The one-electron bond of charges 0.6 and 0.3, over all distances

In atomic units and in the continuum, h = −∇²/2 − 0.6/r₁ − 0.3/r₂ has the ground-state energy ε when its centres are fixed R apart. Bound E, the least value of ε + 0.18/R.

Final and intermediate bounds are rounded outwards (lower ones down, upper ones up), with their coefficients and those of P rounded in the safe direction. The gap comes from the printed bounds.

1. Local energies at a few distances. Put ξ = (r₁ + r₂)/R, η = (r₂ − r₁)/R, x = (1 − η)/2 and ψ = (ξ + c)^σ·e^(βη − pξ)P(x), with σ = 0.9R/(2p) − 1. Then hψ/ψ + 2p²/R² = (GP/P − f)/(2r₁r₂), where y = 1/(ξ + c),
f = σ[2pc + σ + 1 − 2(p(c² − 1) + cσ)y + (σ − 1)(c² − 1)y²] and GP = x(1 − x)(4(p² − β²)P + 4βP′ − P″) + (1 − 2x)((2β − 0.3R)P − P′).
By Barta's inequality, P > 0 and GP ≥ P·max f prove that h is at least −2p²/R². P comes from the power series, and a polynomial is nonnegative on [0, 1] if its coefficients' running sums are.
R = 1.3, p = 0.547: σ = 1.17/1.094 − 1 ≈ 0.069470, and c = 0.96 gives f ≤ 0.1473 − 0.0033y + 0.0051y² ≤ 0.1473 for 0 < y ≤ 1/1.96. With β = 0.2, P = 1 − 0.14x + 0.16x² has GP − 0.1473P = 0.0027 + 0.004058x + 0.12683896x² + 0.0518508x³ − 0.16589376x⁴ ≥ 0. So R²ε ≥ −0.598418.
R = 1.7, p = 0.695: σ = 1.53/1.39 − 1 ≈ 0.10072, and c = 0.95 gives f ≤ 0.2439 − 0.0056y + 0.0089y² ≤ 0.2439 for 0 < y ≤ 1/1.95. With β = 0.2, P = 1 − 0.354x + 0.281x² − 0.018x³ has GP − 0.2439P = 0.0001 + 0.0021806x + 0.0040507x² + 0.4846737x³ − 0.4906179x⁴ + 0.0318978x⁵ ≥ 0. So R²ε ≥ −0.96605.
R = 2.3, p = 0.899: σ = 2.07/1.798 − 1 ≈ 0.15128, and c = 0.93 gives f ≤ 0.4272 − 0.0058y + 0.0174y² ≤ 0.4289 for 0 < y ≤ 1/1.93. With β = 0.3, P = 1 − 0.519x + 0.415x² − 0.063x³ + 0.051x⁴ has GP − 0.4289P = 0.0001 + 0.0013131x + 0.003247224x² − 0.004210364x³ + 0.080595788x⁴ + 0.091879656x⁵ − 0.146513004x⁶ ≥ 0. So R²ε ≥ −1.616402.
R = 3.1, p = 1.17: σ = 2.79/2.34 − 1 ≈ 0.19231, and c = 0.9 gives f ≤ 0.635 + 0.019y + 0.030y² ≤ 0.654 for 0 < y ≤ 1/1.9. With β = 0.5, P = 1 − 0.59x + 0.58x² − 0.05x³ + 0.12x⁴ has GP − 0.654P = 0.006 + 0.00016x + 0.057676x² + 0.044452x³ + 0.777292x⁴ − 0.215948x⁵ − 0.537072x⁶ ≥ 0. So R²ε ≥ −2.7378.
R = 4.3, p = 1.54: σ = 3.87/3.08 − 1 ≈ 0.25649, and c = 0.9 gives f ≤ 1.034 + 0.032y + 0.037y² ≤ 1.062 for 0 < y ≤ 1/1.9. With β = 0.7, P = 1 − 0.952x + 0.91x² − 0.236x³ + 0.258x⁴ has GP − 1.062P = 0.003104x − 0.0028128x² + 0.0002288x³ + 1.2130496x⁴ + 0.7716816x⁵ − 1.9418112x⁶ ≥ 0. So R²ε ≥ −4.7432.
R = 6.1, p = 2.09: σ = 5.49/4.18 − 1 ≈ 0.31340, and c = 0.9 gives f ≤ 1.591 + 0.073y + 0.041y² ≤ 1.641 for 0 < y ≤ 1/1.9. With β = 1.3, P = 1 − 0.88x + 0.9x² − 0.03x³ + 0.47x⁴ + 0.37x⁵ has GP − 1.641P = 0.009 + 0.00288x + 0.037988x² + 0.000202x³ + 0.068298x⁴ + 15.25413x⁵ − 11.26104x⁶ − 3.963588x⁷ ≥ 0. So R²ε ≥ −8.7362.

2. Between them. R²ε is concave, since in units of R the operator R²h is linear in R. So it lies above its chords, and for U = ε + 0.18/R:
R ≤ 1.0: the united atom gives R²ε ≥ −0.405R², and U ≥ −0.225.
1.0 to 1.3: R²ε ≥ 0.2398 − 0.6448R, so U ≥ 0.2398/R² − 0.4648/R ≥ −0.2253, with the minimum at R ≈ 1.03.
1.3 to 1.7: R²ε ≥ 0.5964 − 0.9191R, so U ≥ 0.5964/R² − 0.7391/R ≥ −0.2290, with the minimum at R ≈ 1.61.
1.7 to 2.3: R²ε ≥ 0.8767 − 1.0840R, so U ≥ 0.8767/R² − 0.904/R ≥ −0.2331, with the minimum at R ≈ 1.94.
2.3 to 3.1: R²ε ≥ 1.6077 − 1.4018R, so U ≥ 1.6077/R² − 1.2218/R ≥ −0.2322, with the minimum at R ≈ 2.63.
3.1 to 4.3: R²ε ≥ 2.4429 − 1.6712R, so U ≥ 2.4429/R² − 1.4912/R ≥ −0.2276, with the minimum at R ≈ 3.28.
4.3 to 6.1: R²ε ≥ 4.7959 − 2.2184R, so U ≥ 4.7959/R² − 2.0384/R ≥ −0.2166, with the minimum at R ≈ 4.71.
R ≥ 6.1: ε rises with R (Lieb and Simon), so U ≥ −8.7362/6.1² ≥ −0.2348.
The least of these gives E ≥ −0.2348.

3. A trial state at R = 2.2. Take e^(−0.82ξ)Y with Y = 1 + 0.4η + 0.2η². The volume element is (ξ² − η²)dξ dη. So for charges Z₁ and Z₂ and a decay rate w in ξ, ⟨h⟩ = 2⟨w²(ξ² − 1) + (1 − η²)Y′²/Y² − R(Z₁ + Z₂)ξ − R(Z₁ − Z₂)η⟩/(R²⟨ξ² − η²⟩), with separate averages over ξ and η. The weight e^(−1.64ξ) on ξ > 1 gives ⟨ξ⟩ = 66/41 and ⟨ξ²⟩ = 4981/1681. Also
Y² = 1 + 0.8η + 0.56η² + 0.16η³ + 0.04η⁴ and (1 − η²)Y′² = 0.16 + 0.32η − 0.32η³ − 0.16η⁴.
The weight Y² has mean 448/375 on |η| < 1, and gives ⟨η⟩ = 1/4, ⟨η²⟩ = 37/98 and ⟨(1 − η²)Y′²/Y²⟩ = 3/28. So
⟨h⟩ ≈ 2(0.82²·1.9631 + 0.10714 − 1.98·1.6098 − 0.66·0.25)/(2.2²(2.9631 − 0.37755)), and ⟨h⟩ ≤ −0.3076. Hence E ≤ −0.3076 + 0.18/2.2 ≤ −0.2257.

Result: −0.2348 ≤ E ≤ −0.2257. The gap is 19.9% of the trial state's bond energy, 0.0457. Numerical separation gives −0.2260 (uncertified), 0.0088 above the lower bound and 0.0003 below the upper. Against the separated limit −0.18, the bond is worth between 0.0457 and 0.0548. The weakest stretch starts at R = 6.1.